Delsarte–Yudin bounds for 87 pure states on ℂP³ with the Gaussian core exp(−8r²)

N = 87 pure states of a system with 4 levels act as classical particles. Unit vectors x and y have the distance r = √(1 − |⟨x,y⟩|²). The energy E sums exp(−8r²) over all 3741 pairs, and E₀ is its minimum.

Bounds are rounded outwards (lower ones down, upper ones up). Gaps come from the printed bounds, and shares of the gap are rounded so that they add up.

With t = |⟨x,y⟩|², a pair has f(t) = exp(8t − 8). The zonal polynomials of ℂP³ are P₁ = (4t − 1)/3, P₂ = (15t² − 10t + 1)/6, P₃ = (56t³ − 63t² + 18t − 1)/10, P₄ = (210t⁴ − 336t³ + 168t² − 28t + 1)/15, … By the addition theorem, each structure factor S_k = 1 + (2/87) Σ_pairs P_k(t) is a sum of squares. For h = Σ c_k P_k,
E = 3784.5 c₀ − 43.5 h(1) + Σ_pairs (f − h) + 43.5 Σ_(k≥1) c_k S_k,
so E₀ ≥ 3784.5 c₀ − 43.5 h(1) if h ≤ f and c₁, c₂, … ≥ 0.

Where should h touch f? The uniform moments are ⟨t^j⟩ = 1/4, 1/10, 1/20, 1/35, … If S₁ to S_m vanished, a particle's 86 partners would have Σ t^j = 87⟨t^j⟩ − 1 = 83/4, 77/10, 67/20, 52/35, … up to j = m. Rule m, the Gauss or Radau quadrature for these sums, puts w partners at each root t of a polynomial. As f's derivatives are nonnegative, its Hermite interpolant there is an h ≤ f. Each has c_k ≥ 0, and proves E₀ ≥ 43.5 Σ w f. The last column is the rule's own 1 + Σ w P_(m+1)(t), which no real configuration can make negative. All entries are calculated from the unrounded t and w.
m | polynomial | t (w) | f(t) | lower bound | S_(m+1)
1 | 344t − 83 | 0.241 (86) | 0.002312 | 8.6 | −6.7
2 | t(415t − 154) | 0 (30.08), 0.371 (55.92) | 0.0003355, 0.006530 | 16.32 | −2.8
3 | 1065t² − 590t + 47 | 0.096 (51.51), 0.458 (34.49) | 0.0007257, 0.01304 | 21.192 | 0.42
At m = 4 the rule needs w = −32 at t = 0. Rule 3 has S₅ = 2.8, S₆ = −0.030, S₇ = 0.78, S₈ = 1.5, S₉ = 0.86.

For an explicit h of degree 3, round the nodes to 0.1, 0.1, 0.45, 0.45 (doubled where h is tangent). Calculated unrounded and shown to 6 decimals, f's divided differences are
order 0: 0.000747, 0.000747, 0.012277, 0.012277
order 1: 0.005973, 0.032945, 0.098219
order 2: 0.077064, 0.186496
order 3: 0.312664
h = 0.000747 + 0.005973(t − 0.1) + 0.077064(t − 0.1)² + 0.312664(t − 0.1)²(t − 0.45)
= −0.000487 + 0.021826t − 0.126168t² + 0.312664t³
= 0.007986 + 0.053785 P₁ + 0.090232 P₂ + 0.055833 P₃.
Here f − h = (t − 0.1)²(t − 0.45)² f⁽⁴⁾(ξ)/24 ≥ 0, h(1) = 0.207836 and E₀ ≥ 21.18.

Rule 3 violates S₆ ≥ 0. Linear programs go further, with h ≤ f proved in interval arithmetic.
degree | k > 3 held at S_k ≈ 0 | nearest shells t (w) with w ≥ 0.01, uncertified | lower bound | next S_k ≤ −0.002 (k ≤ 16) | seconds
6 | 6 | 0 (0.31), 0.097 (51.28), 0.458 (34.41) | 21.203 | – | 0.03

The best of 1000 numerical descents has, numerically, 87 inequivalent sites, with t from 2×10⁻⁵ to 0.574. Its verified energy gives 21.203 ≤ E₀ ≤ 22.138. Random positions average 43.24, so the correlation energy (the amount that the upper bound saves) is 21.10. Relative to the correlation energy, the gap is 64% at degree 1, 28% at 2, 4.5% at 3 and 4.4% at 6.

Of the remaining gap of 0.935, Σ (f − h) supplies 67.3% (all shares are uncertified, and from unrounded values). Here the trial's pairs are assigned to the relaxed optimum's nearest shell in t:
r | partners, relaxed | partners, trial | share of gap
0.736 | 34.4 | 32.87 | 48.7%
0.950 | 51.3 | 45.38 | 17.3%
1.000 | 0.31 | 7.75 | 1.3%
The S_k supply 32.7%. Forbidding P_k at degree 6 adds the last column to the relative gap. A 0 means zero within the solvers' tolerance.
k | c_k | relaxed S_k | trial S_k | share of gap | loss
1 | 0.0530 | 0 | 0.00081 | 0.2% | 91%
2 | 0.0893 | 0 | 0.0050 | 2.1% | 55%
3 | 0.0521 | 0 | 0.024 | 5.8% | 21%
4 | 0 | 0.43 | 0.84 | 0% | 0
5 | 0 | 2.8 | 2.0 | 0% | 0
6 | 0.00859 | 0 | 0.62 | 24.6% | 0.052%

No slack term can exceed the gap, so a ground state has S₁ ≤ 0.935/(43.5c₁) ≤ 0.41.